A donor at the centre of a square quantum well in a magnetic field

An electron between hard walls at z = 0 and 0.75 has H = ½(p + A)² − 1/r, with r measured from z = 0.375 on the axis, and A = 0.25(−y, x), in effective atomic units. In the continuum, enclose E, the lowest level with L_z = 0 that is even about the midplane, measured from (8/9)π² + 0.25.

Bounds are rounded outwards (lower ones down, upper ones up), with the costs Δ rounded down, and θ and the lowest K up. Percentages come from the printed bounds, and the one after “at most” is rounded up.

With ρ the distance in the plane, 1/r ≤ 1/ρ, and dropping the diamagnetic term gives the two-dimensional level n = 1/2, E ≥ −2 − 0.25, the last term being B(L_z − 1)/2.

Subband n is sin(nπz/0.75). The next six subbands of even parity, 3, 5, 7, 9, 11 and 13, cost 8, 24, 48, 80, 120 and 168 times (8/9)π² more than the lowest, or at least Δ = 70.1, 210, 421, 701, 1052 and 1473. Hydrogen's ground state and the diamagnetic inequality give ⟨1/r⟩ ≤ √(2⟨K⟩) for the whole kinetic energy K. The ratio of that bound to K's excess over the threshold falls as K grows. So in the higher subbands it is greatest at their lowest K, about 79.3, where it's √158.6/70.1 ≤ θ = 0.18. So 0.82Δ is left after the attraction. Let V(ρ) be the elements of 1/r from the lowest subband, with V₁ the diagonal one. Keeping that subband alone, the planar well of depth V₁ bounds E from above. Completing a square with each higher subband's remaining cost gives the deeper well W = V₁ + ΣV²/(0.82Δ), which bounds it from below. The table shows three of the V. Its W sums five, unrounded, and charges the rest of the variance to the sixth Δ.
ρ | 1/ρ | V₁ | V to 3 | V to 5 | V to 7 | variance of 1/r | W | 0.81/ρ + 0.38 + 0.03125ρ²
0.03 | 33.3 | 12.9 | −6.7 | 4.0 | −2.7 | 76 | 13.8 | 27.4
0.05 | 20.0 | 10.3 | −4.4 | 2.2 | −1.3 | 27 | 10.7 | 16.6
0.07 | 14.3 | 8.66 | −3.1 | 1.3 | −0.62 | 12 | 8.84 | 12.0
0.1 | 10.0 | 7.03 | −2.0 | 0.59 | −0.24 | 4.4 | 7.10 | 8.48
0.2 | 5.00 | 4.31 | −0.63 | 0.048 | −0.020 | 0.40 | 4.31 | 4.43
0.3 | 3.33 | 3.08 | −0.26 | −0.0073 | −0.0069 | 0.068 | 3.08 | 3.08
0.4 | 2.50 | 2.38 | −0.13 | −0.011 | −0.0043 | 0.017 | 2.38 | 2.41
0.7 | 1.43 | 1.40 | −0.028 | −0.0041 | −0.0014 | 8.2e-4 | 1.40 | 1.55
1 | 1.00 | 0.991 | −0.010 | −0.0017 | −5.8e-4 | 1.1e-4 | 0.991 | 1.22
2 | 0.500 | 0.499 | −0.0013 | −2.4e-4 | −8.3e-5 | 1.8e-6 | 0.499 | 0.910
The last column is proved to exceed W, so E ≥ −0.25 − 0.38 − 0.81²/(2·0.5²) ≥ −1.95. The mean squared separation along z is 0.5625·(1/12 − 0.5/π²) ≈ 0.01838, so far out V₁ ≈ 1/ρ − 0.00919/ρ³.

Fine staircases put V₁'s level between −1.5172 and −1.5111, so E ≤ −1.5111. All the V² add up to the variance of 1/r in the lowest subband, so W's sum can stop after a few terms, with the remainder charged to the next Δ:
terms | next Δ | lower | gap/binding | seconds
0 | 70.1 | −1.5407 | 2.0% | 0.4
1 | 210 | −1.5332 | 1.5% | 0.4
2 | 421 | −1.5319 | 1.4% | 0.4
3 | 701 | −1.5315 | 1.4% | 0.5
5 | 1473 | −1.5313 | 1.3% | 0.4
So one subband misses at most 1.4% of the binding energy, which is taken at the upper bound. The staircases' own error is 30% of the last gap.

The one-subband state has ⟨ρ⟩ ≈ 0.679 and ⟨V₁⟩ ≈ 2.23, and ⟨V²⟩/Δ is 0.68/70.1 ≈ 0.0097 for 3, 0.20/210 ≈ 9.5e-4 for 5, 0.10/421 ≈ 2.4e-4 for 7, 0.060/701 ≈ 8.6e-5 for 9 and 0.040/1052 ≈ 3.8e-5 for 11 (uncertified).

Scaling the whole geometry, with each E measured from its own subband:
width | θ | lower | upper | gap/binding
0.225 | 0.054 | −1.89699 | −1.89187 | 0.27%
0.45 | 0.11 | −1.7024 | −1.6916 | 0.64%
0.6 | 0.15 | −1.6081 | −1.5927 | 0.97%
0.75 | 0.18 | −1.5313 | −1.5111 | 1.3%
0.9 | 0.22 | −1.4677 | −1.4417 | 1.8%